Three-index conditions on a few orbitals: chloroethylene (H₂CCHCl) with its H1–C1–C2–Cl dihedral at 125°, (8e, 7o)

The model geometry is planar Cs, with these bond lengths in Å: C1–C2 1.32; C2–Cl 1.72; C1–H1 1.08; C1–H2 1.08; C2–H3 1.08. Angles: Cl–C2–C1 123°, H1–C1–C2 120°, H2–C1–C2 122°, H3–C2–C1 124°. Dihedral: H1–C1–C2–Cl 180°. From there the two halves turn rigidly about C1–C2, until the dihedral H1–C1–C2–Cl is 125°. H is the Coulomb Hamiltonian of 8 electrons in the 7 natural orbitals of a singlet CASSCF/def2-SVP solution, with 12 inner orbitals kept full. This finite model is defined by its integrals in double precision, and its lower bounds say nothing about the continuum.

Orbitals (main atomic weights):
1: Cl 3p
2: σ(C1–C2); C1 2p 38%, C2 2p 32%
3: σ(C2–Cl); Cl 3p 60%, C2 2p 30%
4: π(C1–C2); C1 2p 50%, C2 2p 46%
5: π*(C1–C2); C2 2p 48%, C1 2p 46%
6: σ*(C2–Cl); Cl 3p 34%, C2 2p 30%, C2 2s 22%
7: σ*(C1–C2); C2 2p 31%, C1 2p 24%, C1 2s 24%

The determinant Φ with occupations |2222000⟩ lies at −536.6803 hartree. E is H's lowest singlet eigenvalue, in millihartree (mEh) from there, and −E will be called the correlation energy. On which orbitals must T1 and T2′ be imposed to mend the DQG lower bound?

Energy bounds are rounded outwards (lower ones down, upper ones up). The gaps and percentages that follow come from the printed numbers.

⟨H⟩ is linear in the one- and two-electron density matrices (the moments), so its minimum under conditions that every state obeys is a lower bound, here certified in interval arithmetic. The minimizing moments are called the optimum. With annihilators a, occupations n = a†a and their total N, ⟨B†B⟩ ≥ 0 for any linear combination B of monomials aa (D), a†a† (Q) or a†a (G). For aaa (T1) or a†aa (T2), the three-electron terms cancel in ⟨B†B + BB†⟩ ≥ 0. T2′ is ⟨B†B + CC†⟩ ≥ 0, where C is of type a†aa and B adds single annihilators to it. The moments are spin-invariant, and obey the sum rules ⟨X(N − 8)⟩ = ⟨XS_z⟩ = 0 for X = 1 or a†a.

Full CI (490 singlet functions) gives a state Ψ with the leading weights |2222000⟩ 0.921, |2220200⟩ 0.049, |2202020⟩ 0.0084, |2121101⟩ 0.0068, |1212110⟩ 0.0025, |2211110⟩ 0.0025 and occupations 1.996, 1.984, 1.972, 1.887, 0.116, 0.029, 0.016. Ψ proves E ≤ −84.8096 and is numerically exact, so a lower bound's gap to that is its own slack. DQG gives E ≥ −90.83 in 0.3 s, a gap of 6.0204 mEh, or 7.1% of the correlation energy.

Restricted to k orbitals, T1 and T2′ are matrices with one row for each operator, or k(2k² − k + 1) spin-adapted rows. The DQG optimum, with (uncertified) occupations 1.994, 1.982, 1.969, 1.876, 0.128, 0.033, 0.017, violates them by over 10⁻⁵ on 2 of the 21 pairs, 21 of the 35 triples and 35 of the 35 quadruples of orbitals. An eigenvalue is the least value of a condition's mean square over B with coefficients of norm 1. Each line below adds the conditions on one of the most violated sets to DQG, or on all sets of a size at once, as separate matrices.
orbitals | rows | lowest eigenvalue | E ≥ | DQG gap closed
{2,5} | 14 | −0.00090 | −90.82 | 0.2%
{4,7} | 14 | −0.00022 | −90.83 | 0%
{2,4,5} | 48 | −0.0016 | −90.79 | 0.7%
{2,3,5} | 48 | −0.0015 | −90.80 | 0.5%
{1,2,5} | 48 | −0.0014 | −90.80 | 0.5%
{3,4,5,6} | 116 | −0.0044 | −90.36 | 7.8%
{2,3,6,7} | 116 | −0.0035 | −89.95 | 15%
{2,3,4,7} | 116 | −0.0024 | −90.38 | 7.5%
{2,4,5,6} | 116 | −0.0022 | −90.74 | 1.5%
all pairs | 294 | – | −90.82 | 0.2%
all triples | 1680 | – | −90.51 | 5.3%
all quadruples | 4060 | – | −88.88 | 32%

Now grow the best of those quadruples, 2 [σ(C1–C2)], 3 [σ(C2–Cl)], 6 [σ*(C2–Cl)] and 7 [σ*(C1–C2)], by adding each time the orbital that exposes the lowest eigenvalue. The DQG optimum violates T1 on the set. Take B₁ = a₆↑a₂↓a₂↑, B₂ = a₆↓a₃↑a₂↑ and B₃ = a₇↑a₂↓a₂↑ (braces are anticommutators).
rounded mean of | Ψ | DQG
{B₁†, B₁} = n₂↑n₂↓n₆↑ + (1−n₂↑)(1−n₂↓)(1−n₆↑) = 1 − n₂↑ − n₂↓ − n₆↑ + n₂↑n₂↓ + n₂↑n₆↑ + n₂↓n₆↑ | 0.0158 | 0.0146
{B₂†, B₂} = n₂↑n₃↑n₆↓ + (1−n₂↑)(1−n₃↑)(1−n₆↓) | 0.0035 | 0.0028
{B₃†, B₃} = n₂↑n₂↓n₇↑ + (1−n₂↑)(1−n₂↓)(1−n₇↑) | 0.0014 | 0.0010
{B₁†, B₂} = [n₂↑ + (1−n₂↑)]a†₂↓a†₆↑a₆↓a₃↑ = a†₂↓a†₆↑a₆↓a₃↑ | −0.0005 | 0.0004
{B₁†, B₃} = [n₂↑n₂↓ − (1−n₂↑)(1−n₂↓)]a†₆↑a₇↑ = −(1 − n₂↑ − n₂↓)a†₆↑a₇↑ | 0.0033 | 0.0032
{B₂†, B₃} = [n₂↑ + (1−n₂↑)]a†₃↑a†₆↓a₇↑a₂↓ = a†₃↑a†₆↓a₇↑a₂↓ | −0.0005 | −0.0018
For B = B₁ − 2B₂ − 3B₃, the last column gives ⟨B†B + BB†⟩ = 0.0146 + 4×0.0028 + 9×0.0010 − 4×0.0004 − 6×0.0032 − 12×0.0018 = −0.0076, against 0.0186 in Ψ.
The DQG optimum violates T2′ on the set. Take B₁ = a†₂↓a₇↑a₆↑, B₂ = a†₆↓a₇↑a₃↑, B₃ = a†₇↓a₇↑a₃↑ and B₄ = a†₆↓a₇↑a₂↑.
rounded mean of | Ψ | DQG
{B₁†, B₁} = (1−n₂↓)n₆↑n₇↑ + n₂↓(1−n₆↑)(1−n₇↑) = n₂↓ − n₂↓n₆↑ − n₂↓n₇↑ + n₆↑n₇↑ | 0.97427 | 0.97686
{B₂†, B₂} = n₃↑(1−n₆↓)n₇↑ + (1−n₃↑)n₆↓(1−n₇↑) | 0.01627 | 0.01612
{B₃†, B₃} = n₃↑n₇↑(1−n₇↓) + (1−n₃↑)(1−n₇↑)n₇↓ | 0.00460 | 0.00439
{B₄†, B₄} = n₂↑(1−n₆↓)n₇↑ + (1−n₂↑)n₆↓(1−n₇↑) | 0.00164 | 0.00172
{B₁†, B₂} = [n₇↑ + (1−n₇↑)]a†₆↑a†₆↓a₃↑a₂↓ = a†₆↑a†₆↓a₃↑a₂↓ | 0.00734 | 0.00935
{B₁†, B₃} = [n₇↑ + (1−n₇↑)]a†₆↑a†₇↓a₃↑a₂↓ = a†₆↑a†₇↓a₃↑a₂↓ | −0.01495 | −0.01466
{B₁†, B₄} = −[n₇↑ + (1−n₇↑)]a†₆↑a†₆↓a₂↓a₂↑ = −a†₆↑a†₆↓a₂↓a₂↑ | 0.01103 | 0.02818
{B₂†, B₃} = −[n₃↑n₇↑ − (1−n₃↑)(1−n₇↑)]a†₇↓a₆↓ = (1 − n₃↑ − n₇↑)a†₇↓a₆↓ | 0.00232 | 0.00207
{B₂†, B₄} = [(1−n₆↓)n₇↑ − n₆↓(1−n₇↑)]a†₃↑a₂↑ = −(n₆↓ − n₇↑)a†₃↑a₂↑ | 0.00254 | 0.00380
{B₃†, B₄} = −[n₇↑ + (1−n₇↑)]a†₃↑a†₆↓a₇↓a₂↑ = −a†₃↑a†₆↓a₇↓a₂↑ | 0.00005 | −0.00132
For B = B₁ + 8B₂ − 10B₃ − 30B₄, the last column gives ⟨B†B + BB†⟩ = 0.97686 + 64×0.01612 + 100×0.00439 + 900×0.00172 + 16×0.00935 + 20×0.01466 − 60×0.02818 − 160×0.00207 − 480×0.00380 − 600×0.00132 = −0.19966, against 2.14579 in Ψ. With 116 rows on {2,3,6,7} (0.3 s), E ≥ −89.95: 15% of the DQG gap is closed.

Adding orbital 1, 4 or 5 would expose an eigenvalue of −0.0014, −0.0031 or −0.0028, so 4 [π(C1–C2)] is next. The previous optimum violates T1 on the enlarged set. Take B₁ = a₇↑a₄↓a₂↑ and B₂ = a₇↓a₄↑a₂↑.
rounded mean of | Ψ | optimum
{B₁†, B₁} = n₂↑n₄↓n₇↑ + (1−n₂↑)(1−n₄↓)(1−n₇↑) = 1 − n₂↑ − n₄↓ − n₇↑ + n₂↑n₄↓ + n₂↑n₇↑ + n₄↓n₇↑ | 0.0025 | 0.0013
{B₂†, B₂} = n₂↑n₄↑n₇↓ + (1−n₂↑)(1−n₄↑)(1−n₇↓) | 0.0022 | 0.0009
{B₁†, B₂} = [n₂↑ + (1−n₂↑)]a†₄↓a†₇↑a₇↓a₄↑ = a†₄↓a†₇↑a₇↓a₄↑ | 0.0012 | 0.0019
In the last column the cross term's size exceeds the Cauchy–Schwarz limit √(0.0013×0.0009) = 0.0011. For B = B₁ − B₂, ⟨B†B + BB†⟩ = 0.0013 + 0.0009 − 2×0.0019 = −0.0016, against 0.0023 in Ψ.
The previous optimum violates T2′ on the enlarged set. Take B₁ = a†₇↓a₇↑a₄↑ and B₂ = a†₂↓a₄↑a₂↑.
rounded mean of | Ψ | optimum
{B₁†, B₁} = n₄↑n₇↑(1−n₇↓) + (1−n₄↑)(1−n₇↑)n₇↓ = n₇↓ + n₄↑n₇↑ − n₄↑n₇↓ − n₇↑n₇↓ | 0.0060 | 0.0061
{B₂†, B₂} = n₂↑(1−n₂↓)n₄↑ + (1−n₂↑)n₂↓(1−n₄↑) | 0.0018 | 0.0006
{B₁†, B₂} = −[n₄↑ + (1−n₄↑)]a†₂↓a†₇↑a₇↓a₂↑ = −a†₂↓a†₇↑a₇↓a₂↑ | 0.0027 | 0.0028
In the last column the cross term's size exceeds the Cauchy–Schwarz limit √(0.0061×0.0006) = 0.0019. For B = B₁ − 2B₂, ⟨B†B + BB†⟩ = 0.0061 + 4×0.0006 − 4×0.0028 = −0.0027, against 0.0024 in Ψ. With 230 rows on {2,3,4,6,7} (0.5 s), E ≥ −88.99: 31% of the DQG gap is closed.

Adding orbital 1 or 5 would expose an eigenvalue of −0.0013 or −0.0060, so 5 [π*(C1–C2)] is next. The previous optimum violates T1 on the enlarged set. Take B₁ = a₅↑a₃↓a₃↑, B₂ = a₇↑a₄↓a₃↑ and B₃ = a₆↑a₄↓a₃↑.
rounded mean of | Ψ | optimum
{B₁†, B₁} = n₃↑n₃↓n₅↑ + (1−n₃↑)(1−n₃↓)(1−n₅↑) = 1 − n₃↑ − n₃↓ − n₅↑ + n₃↑n₃↓ + n₃↑n₅↑ + n₃↓n₅↑ | 0.06315 | 0.06569
{B₂†, B₂} = n₃↑n₄↓n₇↑ + (1−n₃↑)(1−n₄↓)(1−n₇↑) | 0.00606 | 0.00719
{B₃†, B₃} = n₃↑n₄↓n₆↑ + (1−n₃↑)(1−n₄↓)(1−n₆↑) | 0.00255 | 0.00176
{B₁†, B₂} = [n₃↑ + (1−n₃↑)]a†₃↓a†₅↑a₇↑a₄↓ = a†₃↓a†₅↑a₇↑a₄↓ | 0.00110 | 0.00105
{B₁†, B₃} = [n₃↑ + (1−n₃↑)]a†₃↓a†₅↑a₆↑a₄↓ = a†₃↓a†₅↑a₆↑a₄↓ | 0.00758 | 0.01065
{B₂†, B₃} = [n₃↑n₄↓ − (1−n₃↑)(1−n₄↓)]a†₇↑a₆↑ = −(1 − n₃↑ − n₄↓)a†₇↑a₆↑ | −0.00172 | −0.00171
For B = B₁ − B₂ − 5B₃, the last column gives ⟨B†B + BB†⟩ = 0.06569 + 0.00719 + 25×0.00176 − 2×0.00105 − 10×0.01065 − 10×0.00171 = −0.00882, against 0.03776 in Ψ.
The previous optimum violates T2′ on the enlarged set. Take B₁ = a†₅↓a₆↑a₄↑, B₂ = a†₆↓a₇↑a₃↑ and B₃ = a†₆↓a₆↑a₃↑, with {B₁†, B₂} = 0.
rounded mean of | Ψ | optimum
{B₁†, B₁} = n₄↑(1−n₅↓)n₆↑ + (1−n₄↑)n₅↓(1−n₆↑) = n₅↓ − n₄↑n₅↓ + n₄↑n₆↑ − n₅↓n₆↑ | 0.0608 | 0.0623
{B₂†, B₂} = n₃↑(1−n₆↓)n₇↑ + (1−n₃↑)n₆↓(1−n₇↑) | 0.0163 | 0.0167
{B₃†, B₃} = n₃↑n₆↑(1−n₆↓) + (1−n₃↑)(1−n₆↑)n₆↓ | 0.0027 | 0.0018
{B₁†, B₃} = −[n₆↑ + (1−n₆↑)]a†₄↑a†₆↓a₅↓a₃↑ = −a†₄↑a†₆↓a₅↓a₃↑ | −0.0076 | −0.0107
{B₂†, B₃} = [n₃↑(1−n₆↓) − (1−n₃↑)n₆↓]a†₇↑a₆↑ = (n₃↑ − n₆↓)a†₇↑a₆↑ | −0.0038 | −0.0035
For B = B₁ + B₂ + 5B₃, the last column gives ⟨B†B + BB†⟩ = 0.0623 + 0.0167 + 25×0.0018 − 10×0.0107 − 10×0.0035 = −0.0180, against 0.0306 in Ψ. With 402 rows on {2,3,4,5,6,7} (1.3 s), E ≥ −86.406: 73% of the DQG gap is closed.

Orbital 1 [Cl 3p] comes last. With 644 rows on {1,2,3,4,5,6,7} (4.4 s), E ≥ −84.9924: 97% of the DQG gap is closed, and 0.1828 mEh (0.22% of the correlation energy) is left.

Leaving one orbital out loses part of the full gain, from DQG to T1 and T2′ on all orbitals:
orbital | occupation in Ψ | E ≥ | share of the full gain lost
1 [Cl 3p] | 1.996 | −86.406 | 24%
2 [σ(C1–C2)] | 1.984 | −88.30 | 57%
3 [σ(C2–Cl)] | 1.972 | −88.71 | 64%
4 [π(C1–C2)] | 1.887 | −88.39 | 58%
5 [π*(C1–C2)] | 0.116 | −88.41 | 59%
6 [σ*(C2–Cl)] | 0.029 | −88.87 | 66%
7 [σ*(C1–C2)] | 0.016 | −88.63 | 62%

So 6 of the 7 orbitals, with 62% of the rows, bring 76% of what all 7 gain.